A conformal image of the disc, of degree 11 and with twofold symmetry

The region is the image of |z| < 1 under f = z + z³/3 + z⁵/5 + 2z⁷/21 + z⁹/27 + z¹¹/33. Bound the lowest eigenvalue λ of the continuum −∇² with a hard wall.

Bounds are rounded outwards (lower ones down, upper ones up). Gaps and percentages come from the printed bounds.

Here f′ = 1 + z² + z⁴ + 2z⁶/3 + z⁸/3 + z¹⁰/3. As (1 − z²)f′ = 1 − z⁶/3 − z⁸/3 − z¹²/3 has a positive real part, f is close-to-convex and so one-to-one (Kaplan). Pulled back to the disc, with z = r exp(iθ), the problem is −∇²ψ = λ|f′|²ψ. The area is π(1 + 1/3 + 1/5 + 4/63 + 1/81 + 1/99) ≤ 1.61928π, so with j = 2.4048255…, Faber–Krahn gives λ ≥ j²/1.61928 ≥ 3.571. The trial state 1 − r² gives λ ≤ 1/(1/6 + 1/60 + 1/210 + 1/1134 + 1/8910 + 1/15444) ≤ 5.287. The torsion function solves −∇²w₁ = |f′|² term by term:

source | term of w₁ | ∫source×w₁/π
1 | (1 − r²)/4 | 0.156670
r⁴ | (1 − r⁶)/36 | 0.028221
r⁸ | (1 − r¹⁰)/100 | 0.011757
4r¹²/9 | (1 − r¹⁴)/441 | 0.002871
r¹⁶/9 | (1 − r¹⁸)/2916 | 0.000454
r²⁰/9 | (1 − r²²)/4356 | 0.000314
2r² × cos 2θ | (r² − r⁴)/6 × cos 2θ | 0.021980
2r⁶ × cos 2θ | (r² − r⁸)/30 × cos 2θ | 0.009286
4r¹⁰/3 × cos 2θ | (r² − r¹²)/105 × cos 2θ | 0.003428
4r¹⁴/9 × cos 2θ | (r² − r¹⁶)/567 × cos 2θ | 0.000727
2r¹⁸/9 × cos 2θ | (r² − r²⁰)/1782 × cos 2θ | 0.000252
2r⁴ × cos 4θ | (r⁴ − r⁶)/10 × cos 4θ | 0.005063
4r⁸/3 × cos 4θ | (r⁴ − r¹⁰)/63 × cos 4θ | 0.001860
2r¹²/3 × cos 4θ | (r⁴ − r¹⁴)/270 × cos 4θ | 0.000590
4r¹⁶/9 × cos 4θ | (r⁴ − r¹⁸)/693 × cos 4θ | 0.000272
4r⁶/3 × cos 6θ | (r⁶ − r⁸)/21 × cos 6θ | 0.000864
2r¹⁰/3 × cos 6θ | (r⁶ − r¹²)/162 × cos 6θ | 0.000274
2r¹⁴/3 × cos 6θ | (r⁶ − r¹⁶)/330 × cos 6θ | 0.000189
2r⁸/3 × cos 8θ | (r⁸ − r¹⁰)/54 × cos 8θ | 0.000115
2r¹²/3 × cos 8θ | (r⁸ − r¹⁴)/198 × cos 8θ | 0.000080
2r¹⁰/3 × cos 10θ | (r¹⁰ − r¹²)/66 × cos 10θ | 0.000038

The last column adds up to m₁ ≤ 0.24531. The disc with the same torsional rigidity πm₁ has a lower level (Kohler-Jobin), so λ ≥ j²/√(8m₁) ≥ 4.1282. Iterate −∇²wₙ₊₁ = |f′|²wₙ exactly, with mₙ = ∫|f′|²wₙ/π and m₀ = area/π. Then wₙ has the energy m₂ₙ₋₁/m₂ₙ, an upper bound, and the variance m₂ₙ₋₂/m₂ₙ − (m₂ₙ₋₁/m₂ₙ)². From below, Payne–Rayner's (∫ψ)² ≥ (4π/λ)∫ψ² gives λ²ⁿ⁺¹ ≥ 4/m₂ₙ, and Temple can use λ₂ ≥ 7.14, twice Faber–Krahn's bound (Krahn–Szegő).

n | m₂ₙ₋₁ | m₂ₙ | variance | Payne–Rayner | Temple | upper | Temple's gap/upper | time so far
1 | 0.2453040 | 0.04895269 | 7.968 | 4.3393 | 1.268 | 5.0111 | 75% | 7 ms
2 | 0.01010196 | 0.002101098 | 0.182 | 4.5281 | 4.729 | 4.808 | 1.6% | 50 ms
3 | 0.0004380874 | 9.142423×10⁻⁵ | 0.0204 | 4.6025 | 4.7831 | 4.79181 | 0.18% | 0.2 s

The best mixtures of the first two, three and four iterates put λ in [4.748, 4.797], [4.7877, 4.7893] and [4.789158, 4.789164]. Against the last upper bound, Faber–Krahn is 25% too low, and Kohler-Jobin 14%.